Magnetization steps of spins 1 on a ring of 11 with one edge capped

All 12 sites have spin s = 1. H = Σ J Sᵢ·Sⱼ over 13 bonds:
J = 1 on 1–2, 1–11, 1–12, 2–3, 2–12, 3–4, 4–5, 5–6, 6–7, 7–8, 8–9, 9–10, 10–11
Bound the lowest energy E(S) of each total spin. With M the total Sᶻ, which M are provably the ground state's in H − hM?

Bounds on E(S) are rounded outwards (lower ones down, upper ones up), and the largest ε is rounded up. Gaps, steps and percentages come from the printed numbers.

The polarized state has E(12) = 13×1 = 13. A magnon Σ uᵢS⁻ᵢ lowers this by ε if εuᵢ = Σⱼ J sⱼ(uᵢ − uⱼ). Here Σⱼ J sⱼ is 3 on {1,2} and 2 on {3…12}, which leads to ε(ε − 1)(ε − 2)(ε − 3)(ε − 4)(ε² − 4ε + 1)(ε⁵ − 12ε⁴ + 52ε³ − 98ε² + 75ε − 16) = 0. The largest ε is just under 4.4989. With each spin split into 2s spins 1/2, magnons are bosons whose hard cores and SᶻSᶻ repulsion (J > 0) only raise the energy, so E(12 − k) ≥ 13 − 4.4989k, and ε is the saturation field.

For S = 8, split H − 4M into solvable pieces, whose minima add up to a lower bound. S(A) sums the spins on the sites A, and a ⊗ b → c gives the sizes of two spins and of their sum. M′ is a piece's own M:
  S₁·S₁₁ − 2M′ is least at 1 ⊗ 1 → 1: −1 − 2×1 = −3; likewise S₂·S₃
  S₃·S₄ − 2M′ is least at 1 ⊗ 1 → 1: −1 − 2×1 = −3; likewise S₁₀·S₁₁
  S₄·S₅ − 2M′ is least at 1 ⊗ 1 → 1: −1 − 2×1 = −3; likewise S₉·S₁₀
  S₅·S₆ − 2M′ is least at 1 ⊗ 1 → 1: −1 − 2×1 = −3; likewise S₈·S₉
  S₆·S₇ − 2M′ is least at 1 ⊗ 1 → 1: −1 − 2×1 = −3; likewise S₇·S₈
  0.5 S(1,2,12)² − 2M′ is least at spin 1: 0.5×2 − 2×1 = −1
The pieces' fields total 2×2 = 4 on 1…11; 2 on 12. The field missing on single spins costs at most 2×1 = 2. Subtract the squares' s(s+1) terms, 3. The sum is −2×3 − 2×3 − 2×3 − 2×3 − 2×3 − 1 − 2 − 3 = −36, so at M = S, E(S) ≥ −36 + 4S.

A moment bound minimizes ⟨H⟩ requiring only ⟨O†O⟩ ≥ 0 for spin polynomials O of a given degree (at degree 3, scalars and vectors on connected sites), and that S² acts as S(S+1) in the moments used. From degree 2 it also uses two facts about a sector's lowest state: ⟨[H, Sᵢ·Sⱼ×Sₖ]⟩ = 0, and ⟨[O, [H, O]]⟩ ≥ 0 for O = Σ c Sᵢ·Sⱼ. At S = 8 the sizes are 36 (<0.1 s), 1167 (2 s) and 2187 (6 s) moments. Certified bounds on E(S), with the pieces retuned for each S:
S | multiplets | magnons ≥ | pieces ≥ | degree 1 ≥ | degree 2 ≥ | degree 3 ≥ | trial ≤
11 | 11 | 8.501 | 8.000 | −0.990 | 8.344 | 8.500 | 8.502
10 | 66 | 4.002 | 4.000 | −4.705 | 4.176 | 4.509 | 4.644
9 | 274 | −0.497 | 0.000 | −8.065 | 0.386 | 0.713 | 0.980
8 | 869 | −4.996 | −4.000 | −11.071 | −3.033 | −2.710 | −2.387
7 | 2211 | −9.495 | −8.000 | −13.723 | −6.082 | −5.766 | −5.362
6 | 4642 | −13.994 | −11.500 | −16.024 | −8.760 | −8.459 | −8.001
5 | 8162 | −18.493 | −14.000 | −17.976 | −11.060 | −10.784 | −10.332
4 | 12,078 | −22.992 | −16.000 | −19.583 | −12.976 | −12.731 | −12.290
3 | 14,938 | −27.491 | −18.000 | −20.851 | −14.491 | −14.282 | −13.869
2 | 15,026 | −31.989 | −18.000 | −21.788 | −15.589 | −15.415 | −15.061
1 | 11,298 | −36.488 | −18.000 | −22.403 | −16.270 | −16.107 | −15.866
0 | 4213 | −40.987 | −18.000 | −22.384 | −16.513 | −16.384 | −16.324

Relative to the spectrum's width, about 13 + 16.324 = 29.324, the worst gaps to the trial energies are 84% for magnons (at S = 0), 14% for pieces (at S = 3), 32% for degree 1 (at S = 11), 2.6% for degree 2 (at S = 6) and 1.6% for degree 3 (at S = 6).

M = S is lowest wherever its trial energy − hS is below the lower bound − hS′ of every other spin S′. That proves these steps below saturation:
  M = 0 between h = 0 and −16.107 + 16.324 = 0.217
  M = 11 between h = 8.502 − 4.509 = 3.993 and 13 − 8.502 = 4.498
The widest of these, at 11/12 of the full M, spans 11% of the saturation field. The table leaves M = 1, 2, 3, 4, 5, 6, 7, 8, 9 and 10 undecided.